A characteristic polynomial for hard-core bosons on a triangle with three tails

The bonds ⟨ij⟩ are 1–2, 1–3, 1–4, 2–3, 2–5, 3–6. N bosons, at most one to a site, have H = Σ [V nᵢnⱼ − t(bᵢ†bⱼ + bⱼ†bᵢ)]. Enclose the lowest eigenvalue E₀ for
  (a) N = 2; t = 1; V = −2
  (b) N = 2; t = 1; V = 8
  (c) N = 2; t = 1; V = −1
  (d) N = 2; t = 2 on 1–2, 1–3, 2–3 and 1 elsewhere; V = 3

Bounds are rounded outwards (lower ones down, upper ones up). Percentages come from the rounded numbers as printed.

(a) No off-diagonal element is positive, so by Perron–Frobenius some ground state is nonnegative and has every symmetry. Up to the site permutations (1 2 3)(4 5 6) and (1 2)(4 5), the amplitudes (with their weights) are ψ₁ on 110000 (3), ψ₂ on 100100 (3), ψ₃ on 100010 (6), ψ₄ on 000110 (3). The weight w counts the configurations that share an amplitude. H is symmetric for the squared norm Σ wψ², and ⟨H⟩ = Σ wψ(Hψ)/Σ wψ². On the amplitudes, H acts as
  (Hψ)₁ = −4ψ₁ − 2ψ₃
  (Hψ)₂ = −2ψ₂ − 2ψ₃
  (Hψ)₃ = −ψ₁ − ψ₂ − ψ₃ − ψ₄
  (Hψ)₄ = −2ψ₃
The sums of the principal minors, size by size, are −4 − 2 − 1 = −7; 8 + 2 − 2 = 8; 4 + 8 + 4 = 16; −16. So q(x) = det(x − H) = x⁴ + 7x³ + 8x² − 16x − 16.

Expand about a whole number just below the spectrum: q(−5 + u) = u⁴ − 13u³ + 53u² − 71u + 14. The roots u are real because H is Hermitian, and positive because the signs alternate. With cₖ the coefficient of uᵏ, Σ 1/u = −c₁/c₀ and Σ 1/u² = (c₁² − 2c₀c₂)/c₀², and each sum exceeds the term of the lowest root. Σ 1/u = 71/14 gives E₀ ≥ −4.8029 (Newton's step), and Σ 1/u² = (71² − 2·14·53)/14² gives E₀ ≥ −5 + 14/√3557 ≥ −4.7653. The quotient of the sums is a weighted mean of the roots, so E₀ ≤ −5 + 71·14/3557 ≤ −4.7205. The trial state ψ = (8, 2, 3, 1) has Hψ = (−38, −10, −14, −6) and ⟨H⟩ = (−912 − 60 − 252 − 18)/(192 + 12 + 54 + 3) = −138/29 ≤ −4.7586.

Hence −4.7653 ≤ E₀ ≤ −4.7586, a gap of 0.24% of the trial energy's depth below the best unsymmetrized configuration (at −2). Numerically (uncertified) E₀ ≈ −4.76342, so the upper bound has 72% of the slack.

(b) Now
  (Hψ)₁ = 6ψ₁ − 2ψ₃
  (Hψ)₂ = 8ψ₂ − 2ψ₃
  (Hψ)₃ = −ψ₁ − ψ₂ − ψ₃ − ψ₄
  (Hψ)₄ = −2ψ₃
The minors add to 6 + 8 − 1 = 13; 48 − 8 − 10 − 2 = 28; −76 − 12 − 16 = −104; −96. So q(x) = x⁴ − 13x³ + 28x² + 104x − 96.

Now q(−3 + u) = u⁴ − 25u³ + 199u² − 523u + 276. Σ 1/u = 523/276 gives E₀ ≥ −2.4723, and Σ 1/u² = (523² − 2·276·199)/276² gives E₀ ≥ −3 + 276/√163681 ≥ −2.3179. Their quotient gives E₀ ≤ −3 + 523·276/163681 ≤ −2.1181. The trial state ψ = (2, 2, 9, 8) has Hψ = (−6, −2, −21, −18) and ⟨H⟩ = (−36 − 12 − 1134 − 432)/(12 + 12 + 486 + 192) = −269/117 ≤ −2.2991.

Hence −2.3179 ≤ E₀ ≤ −2.2991, a gap of 0.82% of the trial energy's depth below the best unsymmetrized configuration (at 0). Numerically E₀ ≈ −2.3033, so the lower bound has 78% of the slack.

(c) Now
  (Hψ)₁ = −3ψ₁ − 2ψ₃
  (Hψ)₂ = −ψ₂ − 2ψ₃
  (Hψ)₃ = −ψ₁ − ψ₂ − ψ₃ − ψ₄
  (Hψ)₄ = −2ψ₃
The minors add to −3 − 1 − 1 = −5; 3 + 1 − 1 − 2 = 1; 5 + 6 + 2 = 13; −6. So q(x) = x⁴ + 5x³ + x² − 13x − 6 = (x + 2)(x³ + 3x² − 5x − 3).

Now q(−5 + u) = u⁴ − 15u³ + 76u² − 148u + 84. Σ 1/u = 37/21 gives E₀ ≥ −4.4325, and Σ 1/u² = (148² − 2·84·76)/84² gives E₀ ≥ −5 + 84/√9136 ≥ −4.1212. Their quotient gives E₀ ≤ −5 + 148·84/9136 ≤ −3.6392. The trial state ψ = (11, 4, 6, 3) has Hψ = (−45, −16, −24, −12) and ⟨H⟩ = (−1485 − 192 − 864 − 108)/(363 + 48 + 216 + 27) = −883/218 ≤ −4.0504.

Hence −4.1212 ≤ E₀ ≤ −4.0504, a gap of 2.3% of the trial energy's depth below the best unsymmetrized configuration (at −1). Numerically E₀ ≈ −4.0514, so the lower bound has 99% of the slack.

(d) Now
  (Hψ)₁ = −ψ₁ − 2ψ₃
  (Hψ)₂ = 3ψ₂ − 4ψ₃
  (Hψ)₃ = −ψ₁ − 2ψ₂ − 2ψ₃ − ψ₄
  (Hψ)₄ = −2ψ₃
The minors add to −1 + 3 − 2 = 0; −3 − 14 − 2 = −19; 8 + 2 − 6 = 4; 6. So q(x) = x⁴ − 19x² − 4x + 6.

Now q(−5 + u) = u⁴ − 20u³ + 131u² − 314u + 176. Σ 1/u = 157/88 gives E₀ ≥ −4.4395, and Σ 1/u² = (314² − 2·176·131)/176² gives E₀ ≥ −5 + 176/√52484 ≥ −4.2318. Their quotient gives E₀ ≤ −5 + 314·176/52484 ≤ −3.9470. The trial state ψ = (6, 5, 9, 4) has Hψ = (−24, −21, −38, −18) and ⟨H⟩ = (−432 − 315 − 2052 − 216)/(108 + 75 + 486 + 48) = −1005/239 ≤ −4.2050.

Hence −4.2318 ≤ E₀ ≤ −4.2050, a gap of 0.64% of the trial energy's depth below the best unsymmetrized configuration (at 0). Numerically E₀ ≈ −4.2084, so the lower bound has 87% of the slack.